Density-matrix bounds for formylallene (C₄H₄O) as it twists about C3–C4, (6e, 6o)

The model geometry is Cs, with these bond lengths in Å: C1–C2 1.29; C2–C3 1.31; C3–C4 1.47; C4–O 1.20; C1–H1, C1–H2 1.08; C3–H3 1.08; C4–H4 1.11. Angles: C1–C2–C3 180°, C2–C3–C4 121°, O–C4–C3 124°, H3–C3–C4 116°, H4–C4–C3 114°, H1–C1–C2 122°. Dihedrals: H1–C1–C3–C4 90°, C2–C3–C4–O 180°, H3–C3–C4–O 0°, H4–C4–C3–C2 0°. From there the two halves turn rigidly about C3–C4, until the dihedral C2–C3–C4–O is θ = 0°, 30°, 60°, 90°, 120°, 150° and 180°. At each point H is the Coulomb Hamiltonian of 6 electrons in the 6 natural orbitals of a singlet CASSCF/6-31G solution, with 15 inner orbitals kept full. This finite model is defined by its integrals in double precision, and its lower bounds say nothing about the continuum.

Orbitals at 180° (main atomic weights):
1: π(C–C, C–O); C3 2p 35%, C4 2p 26%, C2 2p 21%
2: π(C1–C2); C1 2p 52%, C2 2p 47%
3: π(C2–C3, C4–O); O 2p 45%, C2 2p 22%, C3 2p 18%
4: π*(C2–C3, C4–O); C4 2p 31%, C2 2p 30%, O 2p 26%
5: π*(C1–C2); C2 2p 49%, C1 2p 48%
6: π*(C–C, C–O); C3 2p 36%, C4 2p 28%, C2 2p 22%

E(θ) is H's lowest singlet eigenvalue, in millihartree (mEh) from −228.490 hartree. The correlation energy will mean its depth below the restricted Hartree–Fock solution of H that is reached from Φ, the closed-shell determinant of these orbitals with most weight in that state. How do the lower bounds hold up along this path, and do MP2 or coupled cluster fall below them?

Energy bounds are rounded outwards (lower ones down, upper ones up), and MP2, CCSD and CCSD(T) energies towards E. The bounds' gaps, and the percentages that follow, come from the printed numbers.

⟨H⟩ is linear in the one- and two-electron density matrices (the moments), so its minimum under conditions that every state obeys is a lower bound, here certified in interval arithmetic. The minimizing moments are called the optimum. With annihilators a, occupations n = a†a and their total N, ⟨B†B⟩ ≥ 0 for any linear combination B of monomials aa (D), a†a† (Q) or a†a (G). For aaa (T1) or a†aa (T2), the three-electron terms cancel in ⟨B†B + BB†⟩ ≥ 0. The moments are spin-invariant, and obey the sum rules ⟨X(N − 6)⟩ = ⟨XS_z⟩ = 0 for X = 1 or a†a.

Full CI gives the trial state Ψ, which is numerically exact, so the gaps below are the lower bounds' own slack.
θ | natural occupations | weight of Φ | correlation energy | E ≤
0° | 1.93 1.92 1.90 0.11 0.08 0.06 | 0.88 | 96.1 | −92.033
30° | 1.93 1.92 1.90 0.10 0.08 0.07 | 0.88 | 96.4 | −90.241
60° | 1.92 1.92 1.91 0.10 0.08 0.07 | 0.88 | 97.6 | −85.963
90° | 1.92 1.92 1.91 0.09 0.08 0.08 | 0.88 | 98.6 | −83.471
120° | 1.92 1.92 1.91 0.10 0.08 0.07 | 0.88 | 97.7 | −86.152
150° | 1.93 1.92 1.90 0.10 0.08 0.06 | 0.88 | 96.1 | −92.440
180° | 1.94 1.92 1.90 0.11 0.08 0.06 | 0.88 | 95.5 | −95.942

Lower bounds, with each gap as a share of the correlation energy:
θ | DQ | DQG | DQG+T1 | DQG+T1+T2
0° | −477 (401%) | −95.55 (3.7%) | −92.616 (0.61%) | −92.088 (0.057%)
30° | −493 (418%) | −93.38 (3.3%) | −90.764 (0.54%) | −90.290 (0.051%)
60° | −521 (446%) | −88.24 (2.3%) | −86.310 (0.36%) | −85.998 (0.036%)
90° | −547 (470%) | −85.268 (1.8%) | −83.702 (0.23%) | −83.497 (0.026%)
120° | −561 (486%) | −88.35 (2.2%) | −86.467 (0.32%) | −86.183 (0.032%)
150° | −564 (491%) | −95.33 (3.0%) | −92.866 (0.44%) | −92.483 (0.045%)
180° | −563 (489%) | −99.07 (3.3%) | −96.406 (0.49%) | −95.989 (0.049%)
mean seconds | 0.05 | 0.1 | 0.2 | 1.2

Next is the DQG optimum, uncertified. An eigenvalue is the least value of a condition's mean square over B with coefficients of norm 1 (– if above −10⁻⁵).
θ | DQG gap | largest difference from Ψ's occupations | T1 eigenvalue | T2 eigenvalue | gap closed by T1
0° | 3.517 | 0.0049 | −0.0079 | −0.012 | 83%
30° | 3.139 | 0.0045 | −0.0077 | −0.012 | 83%
60° | 2.277 | 0.0028 | −0.0071 | −0.011 | 85%
90° | 1.797 | 0.0025 | −0.0066 | −0.011 | 87%
120° | 2.198 | 0.0027 | −0.0070 | −0.011 | 86%
150° | 2.89 | 0.0044 | −0.0075 | −0.012 | 85%
180° | 3.128 | 0.0051 | −0.0072 | −0.011 | 85%

At 0°, where the DQG gap is largest in mEh, Ψ has the leading weights |222000⟩ 0.880, |202020⟩ 0.036, |121101⟩ 0.031 (digits are occupations of that point's natural orbitals, in order). The DQG optimum violates T1, for example on orbitals 1 [π(C–C, C–O)], 3 [π(C2–C3, C4–O)] and 6 [π*(C–C, C–O)]. Take B₁ = a₆↑a₃↑a₁↓ and B₂ = a₆↓a₃↑a₁↑ (braces are anticommutators).
rounded mean of | Ψ | DQG
{B₁†, B₁} = n₁↓n₃↑n₆↑ + (1−n₁↓)(1−n₃↑)(1−n₆↑) = 1 − n₁↓ − n₃↑ − n₆↑ + n₁↓n₃↑ + n₁↓n₆↑ + n₃↑n₆↑ | 0.0130 | 0.0050
{B₂†, B₂} = n₁↑n₃↑n₆↓ + (1−n₁↑)(1−n₃↑)(1−n₆↓) | 0.0009 | −0.0010
{B₁†, B₂} = [n₃↑ + (1−n₃↑)]a†₁↓a†₆↑a₆↓a₁↑ = a†₁↓a†₆↑a₆↓a₁↑ | 0.0031 | 0.0055
The last column's −0.0010 for B₂ is already impossible, and the cross term makes it worse. For B = B₁ − B₂, ⟨B†B + BB†⟩ = 0.0050 − 0.0010 − 2×0.0055 = −0.0070, against 0.0077 in Ψ. Alone, this 2×2 block gives E ≥ −95.24, closing 8.8% of the gap.

That optimum also violates T2, for example on orbitals 1 [π(C–C, C–O)], 3 [π(C2–C3, C4–O)] and 6 [π*(C–C, C–O)]. Take B₁ = a†₆↓a₆↑a₃↑ and B₂ = a†₁↓a₃↑a₁↑.
rounded mean of | Ψ | DQG
{B₁†, B₁} = n₃↑n₆↑(1−n₆↓) + (1−n₃↑)(1−n₆↑)n₆↓ = n₆↓ + n₃↑n₆↑ − n₃↑n₆↓ − n₆↑n₆↓ | 0.0134 | 0.0050
{B₂†, B₂} = n₁↑(1−n₁↓)n₃↑ + (1−n₁↑)n₁↓(1−n₃↑) | 0.0013 | −0.0009
{B₁†, B₂} = −[n₃↑ + (1−n₃↑)]a†₁↓a†₆↑a₆↓a₁↑ = −a†₁↓a†₆↑a₆↓a₁↑ | −0.0031 | −0.0055
The last column's −0.0009 for B₂ is already impossible, and the cross term makes it worse. For B = B₁ + B₂, ⟨B†B + BB†⟩ = 0.0050 − 0.0009 − 2×0.0055 = −0.0069, against 0.0085 in Ψ. Alone, this 2×2 block gives E ≥ −95.27, closing 8.0% of the gap.

At 90°, Ψ has the leading weights |222000⟩ 0.879, |202020⟩ 0.036, |220200⟩ 0.035. The DQG optimum violates T1, for example on orbitals 1 [π(C1–C2)], 2 [π(C2–C3)], 5 [π*(C2–C3)] and 6 [π*(C1–C2)]. Take B₁ = a₅↓a₅↑a₁↑ and B₂ = a₆↓a₅↑a₂↑.
rounded mean of | Ψ | DQG
{B₁†, B₁} = n₁↑n₅↑n₅↓ + (1−n₁↑)(1−n₅↑)(1−n₅↓) = 1 − n₁↑ − n₅↑ − n₅↓ + n₁↑n₅↑ + n₁↑n₅↓ + n₅↑n₅↓ | 0.0751 | 0.0722
{B₂†, B₂} = n₂↑n₅↑n₆↓ + (1−n₂↑)(1−n₅↑)(1−n₆↓) | 0.0011 | −0.0005
{B₁†, B₂} = [n₅↑ + (1−n₅↑)]a†₁↑a†₅↓a₆↓a₂↑ = a†₁↑a†₅↓a₆↓a₂↑ | −0.0081 | −0.0121
The last column's −0.0005 for B₂ is already impossible, and the cross term makes it worse. For B = B₁ + 4B₂, ⟨B†B + BB†⟩ = 0.0722 − 16×0.0005 − 8×0.0121 = −0.0326, against 0.0279 in Ψ. Alone, this 2×2 block, the better of two tried, gives E ≥ −85.085, closing 10% of the gap.

At 180°, Ψ has the leading weights |222000⟩ 0.880, |202020⟩ 0.036, |121101⟩ 0.031. The DQG optimum violates T2, for example on orbitals 1 [π(C–C, C–O)], 4 [π*(C2–C3, C4–O)] and 6 [π*(C–C, C–O)]. Take B₁ = a†₁↓a₄↑a₁↑ and B₂ = a†₆↓a₆↑a₄↑.
rounded mean of | Ψ | DQG
{B₁†, B₁} = n₁↑(1−n₁↓)n₄↑ + (1−n₁↑)n₁↓(1−n₄↑) = n₁↓ − n₁↑n₁↓ + n₁↑n₄↑ − n₁↓n₄↑ | 0.0140 | 0.0066
{B₂†, B₂} = n₄↑n₆↑(1−n₆↓) + (1−n₄↑)(1−n₆↑)n₆↓ | 0.0008 | −0.0005
{B₁†, B₂} = −[n₄↑ + (1−n₄↑)]a†₁↑a†₆↓a₆↑a₁↓ = −a†₁↑a†₆↓a₆↑a₁↓ | −0.0025 | −0.0047
The last column's −0.0005 for B₂ is already impossible, and the cross term makes it worse. For B = B₁ + 2B₂, ⟨B†B + BB†⟩ = 0.0066 − 4×0.0005 − 4×0.0047 = −0.0142, against 0.0072 in Ψ. Alone, this 2×2 block gives E ≥ −98.90, closing 5.4% of the gap.

That optimum also violates T1, for example on orbitals 2 [π(C1–C2)], 4 [π*(C2–C3, C4–O)] and 5 [π*(C1–C2)]. For B = a₅↑a₄↑a₂↓, {B†, B} = n₂↓n₄↑n₅↑ + (1−n₂↓)(1−n₄↑)(1−n₅↑) = 1 − n₂↓ − n₄↑ − n₅↑ + n₂↓n₄↑ + n₂↓n₅↑ + n₄↑n₅↑ has the rounded mean 0.000 in Ψ, but −0.002 in that optimum. Alone, this inequality gives E ≥ −99.02, closing 1.6% of the gap.

MP2, CCSD (iterated from the CISD amplitudes) and CCSD(T) are floating-point values for the same H, on the restricted Hartree–Fock solution that Φ relaxes to. A ? means that the printed bounds do not decide. Unmarked values lie above E.
θ | HOMO–LUMO gap (hartree) | MP2 | CCSD | CCSD(T)
0° | 0.55 | −49.5 | −91.71 | −91.953
30° | 0.57 | −47.4 | −89.95 | −90.164
60° | 0.60 | −42.4 | −85.811 | −85.923
90° | 0.62 | −39.3 | −83.442 | −83.473 ?
120° | 0.59 | −42.4 | −86.023 | −86.120
150° | 0.57 | −49.6 | −92.18 | −92.369
180° | 0.56 | −53.5 | −95.65 | −95.869
None of the values shown falls below a lower bound.

One point's lower bound and another's upper bound enclose E(90°) − E(180°), which the trial energies put at 12.471.
conditions | at least | at most | width over that
DQG | −85.268 − (−95.942) = 10.674 | −83.471 − (−99.07) = 15.599 | 39%
DQG+T1 | −83.702 − (−95.942) = 12.24 | −83.471 − (−96.406) = 12.935 | 5.6%
DQG+T1+T2 | −83.497 − (−95.942) = 12.445 | −83.471 − (−95.989) = 12.518 | 0.59%
DQG proves that 180° is the lowest of these points in this orbital space, whereas DQ cannot rule out 0°, 30°, 60°, 90°, 120° or 150°.